Delsarte–Yudin bounds for 86 particles on the sphere S² with the soft-core repulsion 1/(1 + (r/0.6)³)

N = 86 classical particles lie on the unit sphere in ℝ³, and r is the chord between two. The energy E sums 1/(1 + (r/0.6)³) over all 3655 pairs, and E₀ is its minimum. Particles may coincide.

Bounds are rounded outwards (lower ones down, upper ones up). Gaps and the slack on the trial come from the printed bounds, and shares of the slack are rounded so that they add up.

Write 1/(1 + (r/0.6)³) as f(t), with t = x·y = 1 − r²/2. The zonal polynomials of S² are P₁ = t, P₂ = (3t² − 1)/2, P₃ = (5t³ − 3t)/2, P₄ = (35t⁴ − 30t² + 3)/8, P₅ = (63t⁵ − 70t³ + 15t)/8, … By the addition theorem, each structure factor S_k = 1 + (1/43) Σ_pairs P_k(t) is a sum of squares. For h = Σ c_k P_k,
E = 3698 c₀ − 43 h(1) + Σ_pairs (f − h) + 43 Σ_(k≥1) c_k S_k,
so E₀ ≥ 3698 c₀ − 43 h(1) if h ≤ f and c₁, c₂, … ≥ 0. Numerically f = 0.164 + 0.281 P₁ + 0.253 P₂ + 0.179 P₃ + 0.106 P₄ + 0.0521 P₅ + 0.0178 P₆ − 0.000683 P₇ − 0.00864 P₈ − 0.0106 P₉ + … The negative P₇ term rules out h = f.

Linear programs find h, and interval arithmetic proves h ≤ f. The dual optimum (uncertified) gives a particle w partners at each contact point t, and its first negative S_k shows the least degree worth trying next.
degree | t (w) with w ≥ 0.01 | f(t) | lower bound | next S_k ≤ −0.002 (k ≤ 30) | seconds
1 | −0.012 (85) | 0.07 | 255 | S₂ = −41 | 0.03
2 | −1 (21.2), 0.317 (63.8) | 0.026, 0.119 | 351 | S₃ = −46 | 0.04
3 | −0.583 (42.5), 0.558 (42.5) | 0.037, 0.206 | 444 | S₄ = −31 | 0.04
4 | −1 (9.4), −0.299 (43.5), 0.669 (32.1) | 0.026, 0.049, 0.286 | 496.9 | S₅ = −33 | 0.09
5 | −0.778 (23.6), −0.013 (37.7), 0.752 (23.7) | 0.031, 0.07, 0.382 | 534.1 | S₆ = −26 | 0.1
7 | −0.913 (9.7), −0.53 (22.7), 0.084 (28.2), 0.685 (21.4), 1 (2.9) | 0.028, 0.039, 0.08, 0.302, 1 | 549.79 | S₁₀ = −9.0 | 0.06
10 | −1 (2.1), −0.85 (10), −0.497 (21.2), 0.094 (27.6), 0.687 (21.2), 1 (2.9) | 0.026, 0.029, 0.04, 0.081, 0.304, 1 | 549.84 | S₁₁ = −12 | 0.1
14 | −0.975 (4.8), …, −0.058 (16.6), 0.168 (14.7), 0.682 (21.3), 1 (3) | 0.027, …, 0.066, 0.091, 0.299, 1 | 550.02 | S₂₀ = −0.34 | 0.08
30 | −0.976 (4.7), …, −0.001 (5.6), 0.171 (13.7), 0.682 (21.3), 1 (3) | 0.027, …, 0.071, 0.092, 0.299, 1 | 550.02 | – | 0.2

The best of 300 descents puts the particles on 24 sites, to within r = 0.02: 14 sites holding 4 and 10 sites holding 3. Between sites t runs from −0.981 to 0.78. Its S_k start 0.00081, 0.00061, 0.0020, 0.019, 0.028, 0.074, 0.96, 8.9, 14. Its verified energy gives 550.02 ≤ E₀ ≤ 551.12. Random positions average 599.47, so the correlation energy (the amount that the upper bound saves) is 48.35. Relative to the correlation energy, the gap is 612% at degree 1, 414% at 2, 222% at 3, 112% at 4, 35% at 5, 2.8% at 7, 2.6% at 10, 2.3% at 14 and 2.3% at 30.

A short certificate is exactly
h = 0.160298 + 0.2716 P₁ + 0.24035 P₂ + 0.16615 P₃ + 0.09582 P₄ + 0.04565 P₅ + 0.01655 P₆ + 0.00358 P₇,
with h ≤ f proved on 38 subintervals. It has h(1) = 0.999998 against f(1) = 1, so E₀ ≥ 549.78. Its slack on the trial is 1.34. From unrounded values, the S_k supply 27.3% of that, including S₄ (5.8%), S₅ (4.1%), S₆ (4.0%) and S₇ (11.1%). The table shares out the rest, assigning the trial's pairs to the nearest local minimum of f − h.
t | P₁, P₂, P₃, P₄, P₅, P₆, P₇ | f | h | pairs | share of slack
−0.913 | −0.913, 0.75, −0.533, 0.289, −0.048, −0.16, 0.312 | 0.028053 | 0.028053 | 508 | 2.1%
−0.531 | −0.531, −0.077, 0.422, −0.335, −0.018, 0.296, −0.277 | 0.038751 | 0.038741 | 861 | 2.8%
0.084 | 0.084, −0.489, −0.125, 0.349, 0.152, −0.267, −0.172 | 0.080129 | 0.080127 | 1302 | 20.3%
0.685 | 0.685, 0.204, −0.224, −0.421, −0.34, −0.076, 0.195 | 0.301656 | 0.301651 | 870 | 47.5%
1 | 1, 1, 1, 1, 1, 1, 1 | 1.000000 | 0.999998 | 114 | under 0.1%

The same h gives E₀ ≥ 0.080149N² − 0.499999N for every N.
N | lower | trial's sites × occupancy | upper
84 | 523.53 | 15×4 + 8×3 | 524.84
85 | 536.57 | 10×4 + 15×3 | 538.29
86 | 549.78 | 14×4 + 10×3 | 551.12
87 | 563.14 | 18×4 + 5×3 | 564.49
88 | 576.67 | 16×4 + 8×3 | 578.19

Must particles come close? If all pairs have r ≥ r₀, h ≤ f is only needed there, and degree 30 gives E ≥ 550.12 for r₀ = 0.02, E ≥ 550.63 for r₀ = 0.05 and E ≥ 552.32 for r₀ = 0.1. The last exceeds the upper bound, so every ground state has a pair with r < 0.1.